Order of two Bloch levels at k = (1, 0, 0) in a face-centred orthorhombic lattice with space group F222

A particle in the infinite continuum has H = −∇² + V, with

V = 5 C₁ − 5 C₂
C₁ = sin x sin y sin z
C₂ = cos 3x cos y cos z

The coordinates are the phases bᵢ·r of the conventional cell's reciprocal basis, so ∇² = ∂x² + 0.75∂y² + 1.25∂z², with energies in units of ħ²b₁²/2m. Reciprocal vectors G = (h, j, l) have integer entries that are all even or all odd, and |G|² = h² + 0.75j² + 1.25l².

At Bloch vector k = (1, 0, 0), sector A is odd under (x, y, z) → (−x, −y, z) and (−x, y, −z). Sector B is even under (−x, −y, z) and (−x, y, −z). Bound their lowest levels, E_A and E_B, and Δ = E_B − E_A.

Bounds are rounded outwards (lower ones down, upper ones up). Percentages and bounds on Δ come from the printed numbers.

Term by term V ≥ −(5×1 + 5×1) = −10, and subdividing the cell proves V ≥ v = −5.01.

Sector A has symmetrized waves of kinetic energy 1, 2, 4, …, of which nine are needed.

function | kinetic energy t | mean square
f₁ = sin x | 1 | 1/2
f₂ = sin y sin z | 2 | 1/4
f₃ = sin x cos 2y | 4 | 1/4
f₄ = cos 2x sin y sin z | 6 | 1/8
f₅ = sin 2x cos y cos z | 6 | 1/8
f₆ = sin x cos 2z | 6 | 1/4
f₇ = sin x cos 2y cos 2z | 9 | 1/8
f₈ = cos 3x sin 2y sin 2z | 17 | 1/8
f₉ = sin 4x cos y cos z | 18 | 1/8

C₁f₁ = (1/2) f₂ − (1/2) f₄
C₂f₁ = −(1/2) f₅ + (1/2) f₉
Vf₁ = 2.5 f₂ − 2.5 f₄ + 2.5 f₅ − 2.5 f₉
C₁f₂ = (1/4) f₁ − (1/4) f₃ − (1/4) f₆ + (1/4) f₇
C₂f₂ = (1/4) f₈
Vf₂ = 1.25 f₁ − 1.25 f₃ − 1.25 f₆ + 1.25 f₇ − 1.25 f₈

So f₁ has energy θ = 1, and squared couplings (after normalization) w₂ = 2.5²/2 = 3.125, w₄ = 2.5²/4 = 1.5625, w₅ = 2.5²/4 = 1.5625 and w₉ = 2.5²/4 = 1.5625. Orthogonal to f₁ and f₂, H ≥ t + v ≥ 4 − 5.01 = −1.01. So E = −2 is a lower bound if the Schur complement of H − E on f₁ and f₂ is nonnegative. Each other function lowers that by at most the product of its couplings over t + v − E, which leaves 1/2 × [[a, b], [b, c]], with
a = 3 − 3.125/2.99 − 1.5625/14.99 ≥ 1.85
c = 2 − 0.78125/0.99 − 0.78125/2.99 − 0.390625/5.99 − 0.390625/13.99 ≥ 0.856
b = 1.25
As a > 0 and ac ≥ b², E_A ≥ −2. From above, f₁ + u f₂ has energy (1 + 2.5 u + u²)/(1 + 0.5 u²), and u = −1.1 gives E_A ≤ −0.33.

Sector B starts at t = 1, 2, 4, …, of which 13 are needed.

function | t | mean square
g₁ = cos x | 1 | 1/2
g₂ = cos x cos 2y | 4 | 1/4
g₃ = cos 2x cos y cos z | 6 | 1/8
g₄ = sin 2x sin y sin z | 6 | 1/8
g₅ = cos x cos 2z | 6 | 1/4
g₆ = cos x cos 2y cos 2z | 9 | 1/8
g₇ = sin x sin 2y sin 2z | 9 | 1/8
g₈ = sin 3x sin 2y sin 2z | 17 | 1/8
g₉ = cos 4x cos y cos z | 18 | 1/8
g₁₀ = cos 5x | 25 | 1/2
g₁₁ = cos 5x cos 2y | 28 | 1/4
g₁₂ = cos 5x cos 2z | 30 | 1/4
g₁₃ = cos 5x cos 2y cos 2z | 33 | 1/8

C₁g₁ = (1/2) g₄
C₂g₁ = (1/2) g₃ + (1/2) g₉
Vg₁ = −2.5 g₃ + 2.5 g₄ − 2.5 g₉
C₁g₃ = −(1/8) g₇ + (1/8) g₈
C₂g₃ = (1/8) g₁ + (1/8) g₂ + (1/8) g₅ + (1/8) g₆ + (1/8) g₁₀ + (1/8) g₁₁ + (1/8) g₁₂ + (1/8) g₁₃
Vg₃ = −0.625 g₁ − 0.625 g₂ − 0.625 g₅ − 0.625 g₆ − 0.625 g₇ + 0.625 g₈ − 0.625 g₁₀ − 0.625 g₁₁ − 0.625 g₁₂ − 0.625 g₁₃

Here θ = 1, and w₃ = 2.5²/4 = 1.5625, w₄ = 2.5²/4 = 1.5625 and w₉ = 2.5²/4 = 1.5625. Keeping g₁ and g₃, with E = −3.02 below 2 − 5.01:
a = 4.02 − 1.5625/4.01 − 1.5625/16.01 ≥ 3.532
c = 2.255 − 0.1953125/2.01 − 0.1953125/4.01 − 0.1953125/7.01 − (25/256)/15.01 − 0.390625/23.01 − 0.1953125/26.01 − 0.1953125/28.01 − (25/256)/31.01 ≥ 2.04
b = −0.625
As a > 0 and ac ≥ b², E_B ≥ −3.02. From above, g₁ + u g₃ has energy (1 − 1.25 u + 1.5 u²)/(1 + 0.25 u²), and u = 0.47 gives E_B ≤ 0.71.

So far −2.69 ≤ Δ ≤ 2.71, which leaves the order open. Now let P project on a sector's n functions of least kinetic energy, listed above or not. Ritz's upper bound ignores the rest. Schur's lower bound keeps the couplings to them, but lowers V to −5.01 among them. Aronszajn's lowers W = V + 5.01 ≥ 0 to WP(PWP)⁻¹PW, and also bounds the second level, which Temple's inequality needs.

sector | n | Ritz (upper) | Schur | Aronszajn | Temple | (upper − best lower)/splitting | time
A | 1 | 1.00 | −3.79 | −3.15 | no bound | 323% | 4 ms
A | 3 | −0.47 | −1.59 | −1.35 | −4.80 | 68% | 4 ms
A | 7 | −0.85 | −1.06 | −1.03 | −1.50 | 14% | 4 ms
A | 16 | −0.925 | −0.994 | −0.990 | −1.280 | 5.1% | 5 ms
A | 36 | −0.9756 | −0.9786 | −0.9785 | −1.0031 | 0.23% | 7 ms
A | 81 | −0.97796 | −0.97810 | −0.97810 | −0.98030 | 0.011% | 18 ms
A | 179 | −0.97808405 | −0.97808459 | −0.97808459 | −0.97809929 | 4.2×10⁻⁵% | 64 ms
B | 1 | 1.00 | −3.02 | −3.02 | no bound | 313% | 4 ms
B | 3 | 1.00 | −0.84 | −0.53 | no bound | 119% | 4 ms
B | 7 | 0.44 | 0.16 | 0.25 | −5.62 | 15% | 3 ms
B | 16 | 0.41 | 0.27 | 0.28 | −1.87 | 10% | 5 ms
B | 36 | 0.3158 | 0.3058 | 0.3063 | 0.0452 | 0.74% | 8 ms
B | 81 | 0.30800 | 0.30759 | 0.30760 | 0.28609 | 0.031% | 16 ms
B | 179 | 0.3076350 | 0.3076328 | 0.3076329 | 0.3074556 | 0.00016% | 60 ms

Hence 1.28571695 ≤ Δ ≤ 1.28571959, and A is lower. Among all the levels at this k (uncertified), E_A is band 1 and E_B is band 2.

First-order perturbation theory gives Δ = 0, missing the splitting. Second order gives 1 − 3.125/1 − 3.125/5 − 1.5625/17 ≈ −2.842 for A, which is provably too low, by about 145% of |Δ|. For B it gives 1 − 3.125/5 − 1.5625/17 ≈ 0.283, which is provably too low, by about 1.9% of |Δ|.

Against E_A ≈ −0.9781, at n = 7 the Ritz value, −0.8516, is 0.1265 too high and the Schur bound, −1.0556, is 0.0775 too low. The omitted part of the state has mean kinetic energy 12 and mean potential −1.1 (uncertified), where the bound assumes −5.01. Giving every omitted function the least of their kinetic energies, 9, makes the Schur bound −1.1786, which multiplies its error by 2.6. Using the floor −10 instead makes the Schur bound −1.9261, which multiplies its error by 12.